A particle in a convex pentagon

The vertices are A(0, 0), B(5, 0), C(9, 3), D(3, 5) and E(0, 4). Bound the lowest eigenvalue λ of the continuum −∇² with hard walls.

Bounds are rounded outwards (lower ones down, upper ones up), and mean energies are rounded up. Gaps and errors come from the printed bounds.

Each side has a linear function d that vanishes on it, and a point's distance from it is d/|∇d|.

side | function | length | value at (3, 2) | length/distance
AB | d₁ = y | 5 | 2 | 5/2
BC | d₂ = 4y + 15 − 3x | 5 | 14 | 25/14
CD | d₃ = 18 − x − 3y | 2√10 | 9 | 20/9
DE | d₄ = x + 12 − 3y | √10 | 9 | 10/9
EA | d₅ = x | 4 | 3 | 4/3

The area is S = 31.5, the perimeter P = 23.487, and the last column adds up to Q = 8.9524. As 6d₁ + d₃ + d₄ = 30, the inradius is R ≤ 30/(6 + √10 + √10) ≤ 2.435. With j = 2.4048255… the first zero of J₀, the classical inequalities for convex regions give:

name | inequality | bound
Hersch | λ ≥ (π/2R)² | 0.4161
Makai | λ ≥ (πP/4S)² | 0.3429
Faber–Krahn | λ ≥ πj²/S | 0.5767
Pólya–Szegő | λ ≤ j²Q/2S | 0.8218
Pólya | λ ≤ (πP/2S)² | 1.372

Next, |∇ψ|² = (1/2)(∂yψ)² + (1/3)(∂xψ + ∂yψ)² + (1/6)(2∂xψ − ∂yψ)². The longest chords in these directions are 5×(0, 1) (between D and (3, 0)), (9/2)×(1, 1) (between A and (9/2, 9/2)) and (31/10)×(2, −1) (between E and (31/5, 9/10)). On a chord t×v, the squared derivative along v costs at least π²/t², so λ ≥ π²(1/50 + 4/243 + 50/2883) ≥ 0.5310.

Barta's bound is the infimum of −∇²φ/φ for a positive φ. With φ = d₁^0.7 d₂^0.4 d₃ d₅ that ratio is

0.21/d₁² + 6/d₂² − 2.24/(d₁d₂) + 4.2/(d₁d₃) + 7.2/(d₂d₃) + 2.4/(d₂d₅) + 2/(d₃d₅).

Exact Bernstein coefficients on 21 triangles show it to be at least 0.415. At (2.5, 2.3), where d = (2.3, 16.7, 8.6, 7.6, 2.5), it is 0.4159. This bound is below Faber–Krahn's.

Crouzeix–Raviart elements prove λ₂ ≥ 1.34, so Temple's bound is mean − variance/(1.34 − mean). The trial states are d₁d₂d₃d₄d₅ times a polynomial. The mean energy and variance below belong to the polynomial that is best for Temple, and Rayleigh's upper bound has its own.

degree | terms | mean | variance | Temple | Rayleigh | gap/Rayleigh | time
0 | 1 | 0.7555 | 0.275 | 0.2850 | 0.7555 | 62% | 8 ms
1 | 3 | 0.7238 | 0.1574 | 0.4683 | 0.7187 | 35% | 8 ms
2 | 6 | 0.6990 | 0.12234 | 0.5081 | 0.6927 | 27% | 10 ms
4 | 15 | 0.75752 | 0.1062 | 0.5751 | 0.6885 | 16% | 20 ms
6 | 28 | 0.78474 | 0.10192 | 0.6011 | 0.6873 | 13% | 30 ms
8 | 45 | 0.78102 | 0.09254 | 0.6154 | 0.68680 | 10% | 50 ms

Lehmann–Goerisch with 616 quintic finite-element functions gives 0.6863705 ≤ λ ≤ 0.6863709. Measured from the latter, Temple's error at degree 8 is about 170 times Rayleigh's. At D, with 143.1°, ψ grows as r^1.26, but these polynomials as r².